How much frustration a ferromagnet on a modulated body-centred cubic lattice survives, J = (−1, −0.5, J₃, −1)

Spins 1/2 sit on an infinite body-centred cubic lattice with a periodic pattern of couplings. Its 3D cell has two sites (A1, A2), and A2(−1,0,−1) is A2 shifted by (−1,0,−1) cells. Each cell's eight bonds form four symmetry classes:
class 1, J₁ = −1: A1–A2, A1–A2(−1,0,−1) (making chains)
class 2, J₂ = −0.5: A1–A2(−1,1,0), A1–A2(0,1,−1) (making chains)
class 3, J₃ > 0: A1–A2(−1,0,0), A1–A2(0,0,−1) (making chains)
class 4, J₄ = −1: A1–A2(0,1,0), A1–A2(−1,1,−1) (making chains)
H = Σ J Sᵢ·Sⱼ counts each bond once, with ħ = 1. Bound J₃*, the largest J₃ at which the fully polarized state is a ground state.

Bounds are rounded outwards (lower ones down, upper ones up), and a tiny safety margin can shift even round values. Gaps and percentages come from the printed bounds.

Let p₁, p₂, p₃, p₄ average the singlet projector Π = 1/4 − S·S by class. A cell's energy exceeds the polarized state's by 2p₁ + p₂ − 2J₃p₃ + 2p₄. Three spins obey aΠ₁₂ + bΠ₂₃ ≥ Π₁₃/(1/a + 1/b) for a, b > 0, like conductances in series. The path A1–A2(0,1,0)–A1(0,0,1)–A2(−1,0,0) spans a class-3 bond. Sharing each ferromagnetic coupling among that path's symmetry copies gives 1 to its one class-1 bond, 1/2 to its one class-2 bond and 1 to its one class-4 bond. So J₃* ≥ 1/(1 + 2 + 1) = 1/4.

To test magnons of long wavelength, tilt the spins by small angles proportional to u = 0, 0 on A1, A2, growing by 1, 0 and −1 per cell along the axes. A bond's Π is then proportional to (Δu)², and by class Σ(Δu)² is 0, 2 × 1² = 2, 2 × 1² = 2 and 0. So J₃* ≤ (0.5 × 2)/2 = 1/2 = 0.5.

Each of these optimized states lies below the polarized one for J₃ over its entry, by interval arithmetic.
state | J₃* ≤
four unentangled spins, repeated by (1,0,1) (1,0,−1) (0,1,0), with p₃ = 0.50 | 0.501
one 16-site cluster, repeated by (2,1,0) (1,−1,1) (0,1,2), with p₃ = 0.56 | 0.467
one 16-site cluster joined by four 4-site gates, repeated by (2,0,0) (0,2,0) (0,0,2), with p₃ = 0.57 | 0.459
A search for compact bound states of two, three or four magnons found none that beats one magnon.

Spread the coefficients of 2p₁ + p₂ − 2J₃p₃ + 2p₄ over a cluster to make an operator W, perhaps with added terms whose weights cancel over equivalent places. If W ≥ 0, then summing its symmetry copies shows that no state lies below the polarized one, so J₃* ≥ J₃. Here are six of 50 clusters tried with tuned weights, each the best trade-off of bound and simplicity in its size range, except V, picked as a weaker contrast:
I, a square with two of its 22 neighbours: A1, A2, A1(1,0,0), A2(0,1,−1), A2(0,1,0), A1(0,1,0)
II, a square with four of its 22 neighbours: A1, A2, A1(1,0,0), A2(0,1,−1), A2(0,0,−1), A2(0,1,0), A1(0,−1,0), A1(0,1,0)
III, a square with seven of its 22 neighbours: A1, A2(−1,0,0), A1(0,−1,0), A2(0,0,−1), A2(−1,0,−1), A2(−1,−1,−1), A1(−1,−1,0), A1(0,−1,−1), A1(−1,0,0), A1(0,0,−1), A2(−1,1,−1)
IV, a square with nine of its 22 neighbours: A1, A2(−1,0,0), A1(0,−1,0), A2(0,0,−1), A2(−1,0,−1), A2(−1,−1,−1), A1(−1,−1,0), A1(0,−1,−1), A1(−1,0,0), A1(0,0,−1), A2(−1,1,−1), A2(−1,−1,0), A2(0,−1,−1)
V, a square with eight of its 22 neighbours and one further site: A1, A2, A1(0,−1,0), A2(−1,0,−1), A2(0,−1,0), A2(−1,−1,−1), A1(0,−2,0), A2(−1,0,0), A2(0,0,−1), A1(1,0,0), A1(−1,0,0), A1(0,0,1), A1(0,0,−1)
VI, A1 with its eight neighbours and six further sites: A1, A2(−1,0,0), A2(0,0,−1), A1(0,−1,0), A2(−1,1,0), A2(0,1,−1), A1(0,1,0), A2, A2(−1,0,−1), A2(0,1,0), A2(−1,1,−1), A1(1,0,0), A1(−1,0,0), A1(0,0,1), A1(0,0,−1)
The table has the best J₃ at which a search by Newton's method certified each, to 0.001, with the number of free weights in brackets.
cluster | sites | equal weights | tuned weights | added pair terms | added four-site terms | gap relative to 0.459 | seconds
I | 6 | 0.333 | 0.333 (1) | none free | none free | 27% | 0.2
II | 8 | 0.351 | 0.360 (8) | 0.366 (16) | 0.371 (82) | 19% | 1
III | 11 | 0.330 | 0.383 (8) | 0.406 (18) | not run | 12% | 4
IV | 13 | 0.287 | 0.393 (10) | 0.415 (28) | not run | 9.6% | 34
V | 13 | 0.187 | 0.249 (4) | 0.333 (11) | not run | 27% | 8
VI | 15 | 0.328 | 0.391 (8) | 0.413 (20) | not run | 10% | 49

At J₃ = 0.39, number the sites of IV from 1 to 13 and share out these weights evenly:
Π, class 1, total 2: 0.7 over 1–5; 0.49 over 2–9, 4–10; 0.42 over 3–6; 0.39 over 7–12, 8–13
Π, class 2, total 1: 0.37 over 2–3, 3–4; 0.39 over 5–7, 5–8; 0.24 over 9–11, 10–11
Π, class 3, total −0.78: −0.28 over 1–2, 1–4; −0.13 over 3–12, 3–13; −0.25 over 5–9, 5–10; −0.12 over 6–7, 6–8
Π, class 4, total 2: 0.68 over 1–11; 0.57 over 2–7, 4–8; 0.75 over 3–5
Interval Cholesky factorization proves W ≥ 0.0020 outside the polarized multiplet, where it vanishes, so J₃* ≥ 0.39. The table's 0.393 comes from a separate certificate at that J₃, with the weights tuned to seven decimals.

The best lower bound is the table's entry for IV with added pair terms, whose certificate isn't printed. So 0.415 ≤ J₃* ≤ 0.459. Cluster IV closes 79% of the distance from 0.25 to 0.459. The softest single magnon found would put the threshold at 0.500, which the state of one 16-site cluster joined by four 4-site gates proves too high by at least 0.041.